The order of the low levels of He₂H₃⁵⁺ (centred square, R = 1.5 bohr)

Two electrons move in the continuum around fixed nuclei: He(1), H(2), He(2) and H(3) go round a square, at a distance R from H(1) at its centre, where R = 1.5. In atomic units Ĥ = h₁ + h₂ + 1/r₁₂, with h = −∇²/2 − 1/r_H(1) − 2/r_He(1) − 1/r_H(2) − 2/r_He(2) − 1/r_H(3). Energies omit the nuclear repulsion, 2·1/1.5 + 2·2/1.5 + 4·2/2.121 + 1/3 + 4/3 ≈ 9.438. The point group is D2h, with H(1) at (0, 0, 0), He(1) at (1.50, 0, 0) and H(2) at (0, 1.50, 0) and the others placed by symmetry. Levels are numbered 1¹Ag, 2¹Ag, … in each sector. How much of their order can be proved?

Bounds are rounded outwards (lower ones down, upper ones up). Gaps come from the printed numbers.

The states of h below −1.16 are counted by the eigenvalues above 1 of its Birman–Schwinger kernel. Expanding that in 1925 Sturmians, with a bound on the rest, shows that eigenvalue number 28 is at most 0.999, so there are only 27: 7×ag + 5×b₃u + 4×b₂u + 4×b₁u + 2×b₁g + 2×b₂g + 2×b₃g + au. Gaussian orbitals |i⟩ approximate those, and 2×b₃u + 2×b₂u + b₁u + 3×ag + b₁g + b₂g + b₃g more allow for correlation. Bounds on their residuals prove h ≥ Σ eᵢ|i⟩⟨i| − 1.16(1 − P), where P projects on all 38. These are the main ones used below, with their radius about the centre of charge, their mean inverse distance from each kind of centre (which shows where they sit) and their e:

orbital | √⟨r²⟩ | ⟨1/r_H(1)⟩ | ⟨1/r_He(1)⟩ | ⟨1/r_H(2)⟩ | e
1ag | 1.33 | 1.06 | 0.95 | 0.59 | −4.635
1b₃u | 1.60 | 0.71 | 1.21 | 0.49 | −4.281
2ag | 1.54 | 1.01 | 0.95 | 0.62 | −3.448
1b₂u | 1.64 | 0.73 | 0.52 | 0.86 | −3.271
1b₁u | 1.7 | 0.72 | 0.54 | 0.51 | −2.771
3ag | 2.0 | 0.83 | 0.48 | 0.76 | −2.579
1b₁g | 2.1 | 0.55 | 0.55 | 0.51 | −2.306

Without repulsion a configuration has its bare energy, the sum of its e. A state with an electron outside P is only known to lie above −4.635 − 1.16 = −5.795, a ceiling on every bound from these orbitals. Bazley's projection restores part of the repulsion: by Cauchy–Schwarz, 1/r₁₂ is at least the operator that is (Q r₁₂ Q)⁻¹ on a set Q of configurations and 0 elsewhere, so that replacement lowers every level. Here Q holds all 1444 products, and the true Ĥ in the same space gives upper bounds (29 s). Each gap is relative to the level's distance below the one-electron ion at −4.624.

level | leading configuration (uncertified) | its bare energy | lower | upper | gap
1¹Ag | (1ag)² 86% | −4.635 − 4.635 = −9.270 | −8.632 | −8.593 | 0.98%
1³B₃u | 1ag 1b₃u 98% | −4.635 − 4.281 = −8.916 | −8.484 | −8.457 | 0.70%
1¹B₃u | 1ag 1b₃u 91% | −4.635 − 4.281 = −8.916 | −8.024 | −7.953 | 2.1%
2¹Ag | (1b₃u)² 68% | −4.281 − 4.281 = −8.562 | −7.864 | −7.800 | 2.0%
1³Ag | 1ag 2ag 99% | −4.635 − 3.448 = −8.083 | −7.526 | −7.482 | 1.5%
1³B₂u | 1ag 1b₂u 98% | −4.635 − 3.271 = −7.906 | −7.398 | −7.345 | 1.9%
1¹B₂u | 1ag 1b₂u 96% | −4.635 − 3.271 = −7.906 | −7.301 | −7.235 | 2.5%
2³B₃u | 1b₃u 2ag 98% | −4.281 − 3.448 = −7.729 | −7.230 | −7.186 | 1.7%
3¹Ag | 1ag 2ag 76% | −4.635 − 3.448 = −8.083 | −7.222 | −7.104 | 4.8%
1³B₁g | 1b₃u 1b₂u 98% | −4.281 − 3.271 = −7.552 | −7.060 | −7.008 | 2.2%
1¹B₁g | 1b₃u 1b₂u 95% | −4.281 − 3.271 = −7.552 | −7.057 | −7.003 | 2.3%
2¹B₃u | 1b₃u 2ag 85% | −4.281 − 3.448 = −7.729 | −6.912 | −6.791 | 5.6%
1³B₁u | 1ag 1b₁u 97% | −4.635 − 2.771 = −7.406 | −6.908 | −6.863 | 2.0%
1¹B₁u | 1ag 1b₁u 94% | −4.635 − 2.771 = −7.406 | −6.839 | −6.778 | 2.8%
2³Ag | 1ag 3ag 97% | −4.635 − 2.579 = −7.214 | −6.738 | −6.689 | 2.4%
4¹Ag | 1ag 3ag 90% | −4.635 − 2.579 = −7.214 | −6.674 | −6.611 | 3.2%
1¹B₂g | 1b₃u 1b₁u 78% | −4.281 − 2.771 = −7.052 | −6.601 | −6.556 | 2.3%
1³B₂g | 1b₃u 1b₁u 88% | −4.281 − 2.771 = −7.052 | −6.587 | −6.544 | 2.2%
2³B₁g | 1ag 1b₁g 96% | −4.635 − 2.306 = −6.941 | −6.471 | −6.442 | 1.6%
2¹B₁g | 1ag 1b₁g 90% | −4.635 − 2.306 = −6.941 | −6.427 | −6.380 | 2.7%
3¹B₃u | 1b₃u 3ag 84% | −4.281 − 2.579 = −6.860 | −6.418 | −6.373 | 2.6%
3³B₃u | 1b₃u 3ag 92% | −4.281 − 2.579 = −6.860 | −6.410 | −6.363 | 2.7%

The same calculation puts every other level at −6.353 or above, so exactly 12·1 + 10·3 = 42 states lie lower, counting each level's spin and spatial degeneracy. The proved order is 1¹Ag < 1³B₃u < 1¹B₃u < 2¹Ag < 1³Ag < 1³B₂u < 1¹B₂u < {2³B₃u, 3¹Ag} < {1³B₁g, 1¹B₁g} < {2¹B₃u, 1³B₁u, 1¹B₁u} < 2³Ag < 4¹Ag < {1¹B₂g, 1³B₂g} < 2³B₁g < {2¹B₁g, 3¹B₃u, 3³B₃u}, with chains of overlapping enclosures in braces. Within braces, 1³B₁u lies below 1¹B₁u. Repulsion puts 1¹B₁g below 2¹B₃u, although 1b₃u 1b₂u starts 0.177 above 1b₃u 2ag.

Separate Temple–Lehmann bounds with correlated Gaussians narrow 1¹Ag to [−8.5953697, −8.5953247], 1³B₃u to [−8.4574855, −8.4574708], 1¹B₃u to [−7.9586191, −7.9585810], 2¹Ag to [−7.80497, −7.80435], 3¹Ag to [−7.1181, −7.1162] and 4¹Ag to [−6.6227, −6.6169]. That sharpens the order to 1¹Ag < 1³B₃u < 1¹B₃u < 2¹Ag < 1³Ag < 1³B₂u < 1¹B₂u < 2³B₃u < 3¹Ag < {1³B₁g, 1¹B₁g} < {2¹B₃u, 1³B₁u, 1¹B₁u} < 2³Ag < 4¹Ag < {1¹B₂g, 1³B₂g} < 2³B₁g < {2¹B₁g, 3¹B₃u, 3³B₃u}. Within braces, 1³B₁u lies below 1¹B₁u.

Where one configuration makes up at least half of both a triplet and a singlet of the same symmetry, the best of these enclosures test Hund's rule. The means are those of the pure configuration in each spin:

configuration | levels | ⟨r₁₂⟩ | ⟨1/r₁₂⟩ | singlet − triplet | lower level
1ag 1b₃u | 1³B₃u, 1¹B₃u | 2.48, 1.25 | 0.451, 1.09 | [0.4988517, 0.4989045] | triplet
1ag 2ag | 1³Ag, 3¹Ag | 1.93, 1.74 | 0.584, 0.906 | [0.3639, 0.4098] | triplet
1ag 1b₂u | 1³B₂u, 1¹B₂u | 2.13, 1.83 | 0.533, 0.688 | [0.044, 0.163] | triplet
1b₃u 2ag | 2³B₃u, 2¹B₃u | 2.39, 1.59 | 0.513, 0.940 | [0.274, 0.439] | triplet
1b₃u 1b₂u | 1³B₁g, 1¹B₁g | 2.18, 2.16 | 0.516, 0.548 | [−0.049, 0.057] | undecided
1ag 1b₁u | 1³B₁u, 1¹B₁u | 2.15, 1.92 | 0.539, 0.665 | [0.024, 0.130] | triplet
1ag 3ag | 2³Ag, 4¹Ag | 2.26, 2.19 | 0.506, 0.619 | [0.0663, 0.1211] | triplet
1b₃u 1b₁u | 1³B₂g, 1¹B₂g | 2.22, 2.19 | 0.522, 0.572 | [−0.057, 0.031] | undecided
1ag 1b₁g | 2³B₁g, 2¹B₁g | 2.34, 2.29 | 0.505, 0.576 | [0.015, 0.091] | triplet
1b₃u 3ag | 3³B₃u, 3¹B₃u | 2.42, 2.39 | 0.480, 0.500 | [−0.055, 0.037] | undecided